Ising network of seven spins with a mode that stretches three bonds

With Pauli matrices X, Y, Z, and no cut-off on the quanta, whose energy is the unit,
H = h + a†a + gV(a + a†), g = 0.4,
h = 0.25(X₁ + X₂ + X₃ + X₄ + X₅ + X₆ + X₇) + 0.5(Z₁Z₂ + Z₁Z₇ + Z₂Z₃ + Z₃Z₄ + Z₃Z₇ + Z₄Z₅ + Z₄Z₆ + Z₅Z₆),
V = Z₁Z₇ + Z₃Z₄ + Z₅Z₆.
Enclose the lowest energy E.

Bounds are rounded outwards (lower ones down, upper ones up). Gaps come from the printed numbers.

h has the lowest level −3.542. With |A|² = A†A, dropping |a + gV|² leaves h − 0.16V² ≥ −4.682, where
V² = 3 + 2(Z₁Z₃Z₄Z₇ + Z₁Z₅Z₆Z₇ + Z₃Z₄Z₅Z₆).
The bound ignores the commutators
C = [h, V] = −0.5i(Y₁Z₇ + Z₁Y₇ + Y₃Z₄ + Z₃Y₄ + Y₅Z₆ + Z₅Y₆),
D = [V, C] = −X₁ − X₃ − X₄ − X₅ − X₆ − X₇,
C†C = 1.5 + 0.5(X₁X₇ + X₃X₄ + X₅X₆) + 0.5(Y₁Y₃Z₄Z₇ + Y₁Z₃Y₄Z₇ + Z₁Y₃Z₄Y₇ + Z₁Z₃Y₄Y₇ + Y₁Y₅Z₆Z₇ + Y₁Z₅Y₆Z₇ + Z₁Y₅Z₆Y₇ + Z₁Z₅Y₆Y₇ + Y₃Z₄Y₅Z₆ + Y₃Z₄Z₅Y₆ + Z₃Y₄Y₅Z₆ + Z₃Y₄Z₅Y₆).

Eigenstates have ⟨[H, Va]⟩ = ⟨(C − V)a − gV²⟩ = 0. Adding cg times this and its adjoint turns the square into |a + g(1 − c)V − gcC|², and leaves h − g²[(1 + c²)V² − c(1 − c)D + c²C†C]. Its lowest level, a lower bound on E for any c, is at least −4.678 at c = 0.02, −4.676 at 0.03, −4.674 at 0.05, −4.675 at 0.1 and −4.687 at 0.15 (near the best of eleven values tried, 60 ms in all). For c = 0.05 the operator is
h − 0.1604V² + 0.0076D − 0.0004C†C = −0.4818 + 0.2424(X₁ + X₃ + X₄ + X₅ + X₆ + X₇) + 0.25X₂ + 0.5(Z₁Z₂ + Z₁Z₇ + Z₂Z₃ + Z₃Z₄ + Z₃Z₇ + Z₄Z₅ + Z₄Z₆ + Z₅Z₆) − 0.0002(X₁X₇ + X₃X₄ + X₅X₆) − 0.0002(Y₁Y₃Z₄Z₇ + Y₁Z₃Y₄Z₇ + Z₁Y₃Z₄Y₇ + Z₁Z₃Y₄Y₇ + Y₁Y₅Z₆Z₇ + Y₁Z₅Y₆Z₇ + Z₁Y₅Z₆Y₇ + Z₁Z₅Y₆Y₇ + Y₃Z₄Y₅Z₆ + Y₃Z₄Z₅Y₆ + Z₃Y₄Y₅Z₆ + Z₃Y₄Z₅Y₆) − 0.3208(Z₁Z₃Z₄Z₇ + Z₁Z₅Z₆Z₇ + Z₃Z₄Z₅Z₆).

The adiabatic bound works with the coordinate q = (a + a†)/2 instead. The zero-point energy of an oscillator of frequency κ gives a†a ≥ (1 − κ²)q² − (1 − κ)/2, and what is left can be minimized at each q. The lowest level of h + 0.8qV is concave in q, so it lies above its chords, and its slope is at most 2.4 in size. At q = −1.4, −1.2, …, 1.4 it is at least −3.872, −3.505, −3.218, −3.01, −2.919, −3.051, −3.264, −3.543, −3.891, −4.288, −4.715, −5.159, −5.612, −6.072, −6.536. With κ = 0.2 the worst piece is −3.288 − 2.32q + 0.96q² − 0.4, at q ≈ 1.208, so E ≥ −5.090. A finer and wider grid gives −5.089 at κ = 0.2, and a coherent state at q = 1.15 gives E ≤ −4.633.

Ritz gives −4.117 with 1 quantum, −4.411 with 2, −4.613 with 4 and −4.645509 with 8. From below, E ≥ x if every 128×128 pivot Fₙ = h + n − x − (n + 1)g²VFₙ₊₁⁻¹V is positive, where a completed square shows Fₙ ≥ n/2 for large n. With that and Ritz at 20 quanta, E is in [−4.6455959, −4.6455958] (0.3 s). Relative to the shift from h's level (≈ 1.10) the gaps are 3.3% (square), 2.6% (commutator) and 40% (adiabatic).

uncertified means | h | V² | D | C†C
lowest level at c = 0 | −3.37 | 8.21 | 1.65 | 2.00
at c = 0.05 | −3.36 | 8.26 | 1.60 | 2.00
Ritz state, with ⟨a†a⟩ ≈ 1.3 | −3.32 | 8.42 | 1.38 | 2.05

As g varies, with the lower bounds on the left:
g | square | commutator (c) | adiabatic (κ) | E | coherent state
0.1 | −3.596 | −3.594 (0.15) | −3.769 (0.75) | [−3.590, −3.589] | −3.583
0.2 | −3.776 | −3.770 (0.1) | −4.068 (0.5) | [−3.755, −3.754] | −3.735
0.3 | −4.128 | −4.120 (0.1) | −4.493 (0.3) | [−4.094, −4.093] | −4.074
0.4 | −4.682 | −4.674 (0.05) | −5.089 (0.2) | [−4.646, −4.645] | −4.633
0.6 | −6.393 | −6.387 (0.03) | −6.843 (0.1) | [−6.365, −6.364] | −6.359
0.8 | −8.869 | −8.864 (0.03) | −9.336 (0.05) | [−8.848, −8.847] | −8.846